Ground state of 29 particles with the Yukawa repulsion exp(−2r)/r in a 3D harmonic trap

29 identical classical particles move in 3 dimensions, each with the energy U = ρ²/2 at distance ρ from the centre. Each of the 406 pairs adds v = exp(−2r)/r, with r the straight-line distance. Enclose the lowest energy E₀ over all configurations.

Bounds are rounded outwards (lower ones down, upper ones up). Gaps come from the printed bounds, and shares of the gap are rounded so that they add up.

The tangent in r² at r = 1.66 gives v ≥ 0.068821 − 0.017072r² (rounded outwards). As Σ_pairs r² ≤ 29 Σρ², each particle is left with U − 0.495088ρ² ≥ 0, and E₀ ≥ 27.9.

The best of 600 numerical descents (point group C2), with its particles grouped by ρ, and with distances and energies from the unrounded positions:
particles | ρ | nearest r | ΣU | Σv within
5 | 0.59 to 0.7 | 0.91 to 0.92 | 1.022 | 1.450
24 | 1.36 to 1.51 | 0.94 to 1.02 | 25.185 | 8.085
Pairs between rows add 5.762. The total, verified and rounded up, gives E₀ ≤ 41.51.

Let K(x, x′) = Σ_m K_m(ρ, ρ′) P_m(cos γ), with Legendre polynomials of the angle γ at the centre. If each K_m is a positive semidefinite form in a few functions of ρ, then Σ_ij K, with i = j included, is a sum of squares. Subtracting it and sharing the one-body terms among the pairs gives E₀ ≥ 406 min [v − 2K(x, x′) + W(x) + W(x′)] with W = [U − K(x, x)]/28. With functions adapted to the trial configuration above, a semidefinite program picks K at sampled positions, and the minimum is then bounded rigorously on small cells, and far out by the growth of U. Its dual, the relaxed optimum, is a pair distribution that no configuration need have. The table gives its (uncertified) particle count and mean ρ in zones cut midway between the rows above. Gaps are relative to 29a|v′(a)| = 12.4, with a = 0.977 the median nearest distance.
functions for m = 0, 1, … | relaxed optimum | lower bound | gap | seconds
3 1 1 1 | 20.25 at 0.9, 8.75 at 1.64 | 31.86 | 78% | 5.0
4 3 2 1 1 1 | 1.41 at 0.61, 27.59 at 1.29 | 38.21 | 27% | 5.4
5 3 3 2 2 1 1 1 | 5.38 at 0.7, 23.62 at 1.43 | 40.85 | 5.3% | 5.9
6 4 4 3 3 2 2 2 1 1 | 4.65 at 0.62, 24.35 at 1.44 | 41.35 | 1.3% | 8.3
7 5 5 4 4 3 3 2 2 2 1 1 1 | 4.67 at 0.62, 24.33 at 1.44 | 41.38 | 1.0% | 7.2

A harmonic costs nothing on a thin shell where its own sum vanishes. On the trial's largest row, the unrounded angles give Σ_ij P_m(cos γ) = 0.002, 0.05, 0.06, 0.81, 0.04, 0.78, 0.02, 51.08, 107.16, 20.84, 0.77, 11.03 for m = 1 to 12. Of the best kernel's gap of 0.13 (with shares from unrounded values), 17% is the trial's Σ_ij K, led by m = 4 (5%), m = 6 (4%) and m = 2 (4%). Passing from sampled positions to whole cells loses 14%, and the rest is pairs above the minimum.

The number n of particles with ρ < 1 is 5 in the trial and 4.67 in the best kernel's relaxed optimum. Once n is fixed, pairs with two, one or no particles there can have separate minima. For n = 5 a new kernel gives 10 × 0.10366 + 120 × 0.10207 + 276 × 0.10183 ≥ 41.39. One more kernel is made for n = 0 to 4 together and one for n = 6 to 29 together (25 s in all), and each n takes the best bound from any kernel, the earlier ones included:
n | E, at least
0 | 41.52
1 | 41.50
2 | 41.47
3 | 41.44
4 | 41.40
5 | 41.39
6 | 41.41
7 | 41.45
8 | 41.49
9 to 29 | 41.53
Bounds above 41.51 rule out all but n = 1 to 8 for a ground state. In all, 41.39 ≤ E₀ ≤ 41.51, a gap of 0.97% against the tangent's 110%.